Bound states of a waveguide junction with three leads

· · · · ↑ · · · ·
· · · A B · · · ·
· · · C · · · · ·
· · D E F G H I ·
· J K · · L · M →
N O · · · P · · ·
↓ · · · · · · · ·

A to P are unit squares. Each arrow continues its row or column to infinity. With hard walls, bound the eigenvalues λₙ of −∇² below the continuum.

Bounds are rounded outwards (lower ones down, upper ones up). Gaps and binding energies come from the printed numbers.

The leads are 1 wide, so the continuum's edge is π² = 9.869604. Cutting off the leads and separating these pieces, with Neumann conditions on all sides that aren't entirely wall, can only lower any level that lies below the edge:

piece | size | hard on | levels/π²
AB, JK, NO | 2×1 | left, right | (1/2)² + 0 = 1/4; too high: 1 + 0 = 1
C | 1×1 | left, right | too high: 1 + 0 = 1
D | 1×1 | left, top | (1/2)² + (1/2)² = 1/2; too high: (1/2)² + (3/2)² = 5/2
E | 1×1 | bottom | 0 + (1/2)² = 1/4; too high: 1 + (1/2)² = 5/4
F, H | 1×1 | bottom, top | too high: 0 + 1 = 1
G | 1×1 | top | 0 + (1/2)² = 1/4; too high: 1 + (1/2)² = 5/4
IM | 1×2 | bottom, top | 0 + (1/2)² = 1/4; too high: 0 + 1 = 1
LP | 1×2 | left, right, bottom | too high: 1 + (1/4)² = 17/16

With seven values below 1, at most seven levels lie there. Hard walls around DEFGHI give 37/36, too high to show binding.

Cut each lead off. A hard wall at the cut raises the levels. A Robin wall with the coefficient κ = √(t − ε), where t is that lead's threshold, can only lower any level that lies below the energy ε. With ε at the edge, finite elements (Lehmann–Goerisch from below, Ritz from above) bracket the count:

lead kept, in widths | Robin levels ≥ | hard levels ≤ | count | time
0 | 7.294, 7.544, 7.645, 7.827, 8.111, 9.052, 11.06 | 7.408, 7.946, 8.378, 9.582, 9.602, 10.25 | 5 to 6 | 0.4 s
1/2 | 7.381, 7.860, 8.040, 8.404, 8.461, 9.222, 10.87 | 7.394, 7.912, 8.197, 8.880, 8.915, 9.667, 11.60 | 6 | 0.6 s
3/2 | 7.386, 7.888, 8.112, 8.580, 8.623, 9.322, 10.45 | 7.389, 7.893, 8.125, 8.631, 8.673, 9.414, 11.06 | 6 | 0.6 s

Putting ε at each level gives the lower bounds below, and trial tails that decay at the rate κ give the upper ones. Binding is the edge minus the upper bound.

n | κ | lower | upper | binding/edge | gap/binding
1 | 1.575 | 7.38789 | 7.38801 | 25.1% | 0.0048%
2 | 1.406 | 7.89055 | 7.89068 | 20.1% | 0.0066%
3 | 1.322 | 8.11870 | 8.11886 | 17.7% | 0.0091%
4 | 1.124 | 8.60491 | 8.60509 | 12.8% | 0.014%
5 | 1.105 | 8.64747 | 8.64766 | 12.4% | 0.016%
6 | 0.7119 | 9.36229 | 9.36259 | 5.14% | 0.059%

So exactly six levels lie below the edge. The maps give the trial probabilities in percent (uncertified), with the sign of ψ, or ± where both signs matter.

n = 1, with under 1% in the leads:
 ·  ·  ·  1  1  ·  ·  ·
 ·  ·  ·  9  ·  ·  ·  ·
 ·  · 19 36  6  4  1 <1
 ·  6 12  ·  ·  1  · <1
 1  3  ·  ·  · <1  ·  ·

n = 2, with 1% in the leads:
  ·   ·   ·  <1  <1   ·   ·   ·
  ·   ·   ·  <1   ·   ·   ·   ·
  ·   ·  −2  <1  +7 +40  +9  +3
  ·  −8  −5   ·   · +11   ·  +2
 −4  −7   ·   ·   ·  +1   ·   ·

n = 3, with 4% in the leads:
  ·   ·   ·  −4  −3   ·   ·   ·
  ·   ·   ·  −6   ·   ·   ·   ·
  ·   ·  −1 −12  ±1 +10  +3  +2
  · +14  +4   ·   ·  +3   ·  +2
+12 +19   ·   ·   ·  <1   ·   ·

n = 4, with 14% in the leads:
  ·   ·   · +23 +25   ·   ·   ·
  ·   ·   ·  +4   ·   ·   ·   ·
  ·   ·  −1  −2  −1  −1  +2 +11
  ·  <1  <1   ·   ·  −1   · +13
 +1  +1   ·   ·   ·  <1   ·   ·

n = 5, with 14% in the leads:
  ·   ·   ·  −9 −10   ·   ·   ·
  ·   ·   ·  −1   ·   ·   ·   ·
  ·   ·  +2  +2  −1  −6  +3 +21
  ·  <1  +1   ·   ·  −2   · +24
 −2  −2   ·   ·   ·  <1   ·   ·

n = 6, with 18% in the leads:
  ·   ·   ·  +1  +2   ·   ·   ·
  ·   ·   ·  −3   ·   ·   ·   ·
  ·   ·  +6 −10  −3  +1  <1  <1
  ·  +8 +21   ·   ·  +1   ·  <1
−21  −5   ·   ·   ·  <1   ·   ·